A ground-state bootstrap for a spin-½ chain with XXZ, XZX and ZZZ terms

Each site n ∈ ℤ has a spin ½, with Pauli matrices Xₙ, Yₙ, Zₙ, and

H = Σₙ [−XₙXₙ₊₁Zₙ₊₂ − 1.5 XₙZₙ₊₁Xₙ₊₂ + 1.5 ZₙZₙ₊₁Zₙ₊₂].

Without a trial state, bound ⟨ZₙZₙ₊₁Zₙ₊₂⟩ and the energy per site, e, in every translation-invariant ground state.

Bounds are rounded outwards (lower ones down, upper ones up). Widths and percentages come from the printed bounds.

A ground state is stationary and no local operator A can lower its energy, so ⟨[H, A]⟩ = 0 and ⟨A†[H, A]⟩ ≥ 0. Here

[H, Xₙ] = 2i(−Xₙ₋₂Xₙ₋₁Yₙ + 1.5Zₙ₋₂Zₙ₋₁Yₙ − 1.5Xₙ₋₁YₙXₙ₊₁ + 1.5Zₙ₋₁YₙZₙ₊₁ + 1.5YₙZₙ₊₁Zₙ₊₂),
[H, Yₙ] = 2i(Xₙ₋₂Xₙ₋₁Xₙ − 1.5Xₙ₋₂Zₙ₋₁Zₙ − 1.5Zₙ₋₂Zₙ₋₁Xₙ + 1.5Xₙ₋₁XₙXₙ₊₁ − Xₙ₋₁ZₙZₙ₊₁ − 1.5Zₙ₋₁XₙZₙ₊₁ − 1.5XₙZₙ₊₁Zₙ₊₂ − ZₙXₙ₊₁Zₙ₊₂ − 1.5ZₙZₙ₊₁Xₙ₊₂),
[H, Zₙ] = 2i(1.5Xₙ₋₂Zₙ₋₁Yₙ + Xₙ₋₁YₙZₙ₊₁ + YₙXₙ₊₁Zₙ₊₂ + 1.5YₙZₙ₊₁Xₙ₊₂).

A semidefinite program over locally translation-invariant density matrices on three spins gives only ⟨ZₙZₙ₊₁Zₙ₊₂⟩ ≤ 1. Each line adds one equation, or the real part of one inequality, rescaled and with its strings translated to the origin. It was picked for its gain and brevity, from up to 12 violated ones tried at that step. Its value at the previous optimum and the program's new bound follow.
- A = X₁: ⟨2X₁X₂Z₃ + 3X₁Z₂X₃ − 9Z₁Z₂Z₃⟩ ≥ 0 (was −9.00), and now ⟨ZₙZₙ₊₁Zₙ₊₂⟩ ≤ 0.401.
- A = 3X₂ − iY₁Z₂: ⟨X₁X₂Z₃ + 4X₁Z₂X₃ − 6Z₁X₂X₃ − 15Z₁Z₂Z₃⟩ ≥ 0 (was −3.50), and now ⟨ZₙZₙ₊₁Zₙ₊₂⟩ ≤ 0.313.
- A = 3X₁ − iZ₁Y₂: ⟨8X₁X₂Z₃ − 18X₁Z₂X₃ + 9Z₁X₂X₃ + 45Z₁Z₂Z₃⟩ ≤ 0 (was 5.62), and now ⟨ZₙZₙ₊₁Zₙ₊₂⟩ ≤ 0.310.
- A = X₁Z₂ + 3Z₁X₂: ⟨7X₁X₂Z₃ + 5X₁Z₂X₃ + 3Z₁X₂X₃ − 17Z₁Z₂Z₃⟩ ≥ 0 (was −0.41), and now ⟨ZₙZₙ₊₁Zₙ₊₂⟩ ≤ 0.301.

Starting afresh from e ≤ 4.001:
- A = X₂ + 3iY₁Z₂: ⟨37X₁X₂Z₃ + 48X₁Z₂X₃ + 18Z₁X₂X₃ − 45Z₁Z₂Z₃⟩ ≥ 0 (was −148.00), and now e ≤ 0.775.
- A = Y₁ − Y₂: ⟨7X₁Z₂X₃ − 6Z₁X₂X₃ − 7Z₁Z₂Z₃⟩ ≥ 0 (was −14.28), and now e ≤ 0.163.
- A = X₁Y₂: ⟨4X₁X₂Z₃ + 3X₁Z₂X₃ − 3Z₁Z₂Z₃⟩ ≥ 0 (was −2.15), and now e ≤ 0.051.
The short conditions tried left ⟨ZₙZₙ₊₁Zₙ₊₂⟩ ≥ −1 almost or wholly unchanged.

The state may be averaged over complex conjugation and over the Pauli strings that commute with H, which settles many equations. With the remaining ones that fit the window (for single strings A within it), and the inequalities of all A on k adjacent spins, the bounds are as follows. Widths are those of e, relative to the estimate |e| ≈ 1.98272 from the trial state below.

spins | k | equations | ⟨ZₙZₙ₊₁Zₙ₊₂⟩ | e | width / |e| | time
3 | 2 | 0 | −1 to 0.293 | −4.001 to 0.001 | 202% | 0.07 s
4 | 2 | 0 | −0.994 to 0.260 | −2.310 to 0.001 | 117% | 0.08 s
5 | 3 | 0 | −0.921 to 0.030 | −2.310 to −0.821 | 75% | 0.2 s
6 | 4 | 12 | −0.817 to −0.084 | −2.310 to −1.161 | 58% | 2 s
7 | 4 | 44 | −0.785 to −0.137 | −2.111 to −1.193 | 46% | 16 s

A matrix-product state of bond dimension 32 has ⟨ZₙZₙ₊₁Zₙ₊₂⟩ = −0.5318 and proves e ≤ −1.98272. On seven spins:

conditions | ⟨ZₙZₙ₊₁Zₙ₊₂⟩
equations only | −0.819 to 0.819
equations, k = 1 | −0.819 to 0.216
equations, k = 2 | −0.819 to 0.186
equations, k = 3 | −0.819 to −0.037
equations, k = 4 | −0.785 to −0.137
e ≤ −1.98272 only | −0.826 to −0.231
equations, k = 4, e ≤ −1.98272 | −0.704 to −0.335

On seven spins positivity alone gives e ≥ −2.111, and commutators add nothing to these digits. Without a trial state, the best bounds are −0.785 ≤ ⟨ZₙZₙ₊₁Zₙ₊₂⟩ ≤ −0.137 and −2.111 ≤ e ≤ −1.193. They come from the first table's row for seven spins. The programs' certificates are not printed.